Anticommutation bounds for Ising bonds with mixed axes on a pair of butterflies sharing a body site

With Pauli matrices X, Y, Z on 7 sites, H is the sum of
XᵢXⱼ on i–j = 1–4, 1–5, 2–4, 2–5, 2–6, 2–7, 3–6, 3–7
ZᵢZⱼ on i–j = 1–2, 2–3
Bound its lowest eigenvalue E₀.

Bounds, including those on the stars' eigenvalues, are rounded outwards (lower ones down, upper ones up). Percentages come from the printed bounds.

The 10 terms alone give E₀ ≥ −10×1 = −10. If strings P anticommute in pairs, (Σ cP)² = Σ c². Split H into such groups, and add up their minima:
  X₁X₄ + Z₁Z₂ ≥ −√2
  X₃X₆ + Z₂Z₃ ≥ −√2
  the 6 terms left, one by one, ≥ −6
So E₀ ≥ −2×√2 − 6×1 ≥ −8.829.

Halving some terms between two groups does better:
  X₂X₄ + 0.5Z₁Z₂ ≥ −√1.25
  X₂X₆ + 0.5Z₁Z₂ ≥ −√1.25
  X₃X₆ + 0.5Z₂Z₃ ≥ −√1.25
  X₃X₇ + 0.5Z₂Z₃ ≥ −√1.25
  the 4 terms left, one by one, ≥ −4
So E₀ ≥ −4×1 − 4×√1.25 ≥ −8.473.

Or split H into stars, each with half of each of one site's bonds. Their lowest eigenvalues are at least −1.119 for {1,3}, −2.237 for {2} and −1 for {4,5,6,7}, so E₀ ≥ −8.475.

From above, take a stabilizer state with X₁X₄ = X₁X₅ = X₂X₄ = X₂X₆ = X₂X₇ = X₃X₆ = −1. Then X₂X₅ = X₁X₄·X₁X₅·X₂X₄ = −1 and X₃X₇ = X₂X₆·X₂X₇·X₃X₆ = −1. The other 2 terms average 0, as each anticommutes with one of these (Z₁Z₂ with X₁X₄, Z₂Z₃ with X₂X₄). So E₀ ≤ −8×1 = −8.

Diagonalization certifies −8.16775 ≤ E₀ ≤ −8.16774. Relative to that upper bound, the groups are 3.7% off, the stars 3.8% and the stabilizer state 2.1%. A moment bound minimizes ⟨H⟩ requiring only ⟨O†O⟩ ≥ 0, for O in the span of 1 and:
  the 21 single Paulis (11 moments after symmetry): no gain over −10
  the 10 terms, knowing only which anticommute (Lovász): E₀ ≥ −8.247, 0.97% off
  the terms, with their true products (11 moments): E₀ ≥ −8.247, 0.97% off
  + all strings on a site or bond (27 moments): E₀ ≥ −8.16775, <0.001% off
  + products of touching terms (35 moments): E₀ ≥ −8.16775, <0.001% off
  + products of any two terms (43 moments): E₀ ≥ −8.16775, <0.001% off

Uncertified means of each type of term:
term | Lovász | last relaxation | a ground state
XX | −0.970 | −0.978 | −0.978
ZZ | −0.243 | −0.169 | −0.169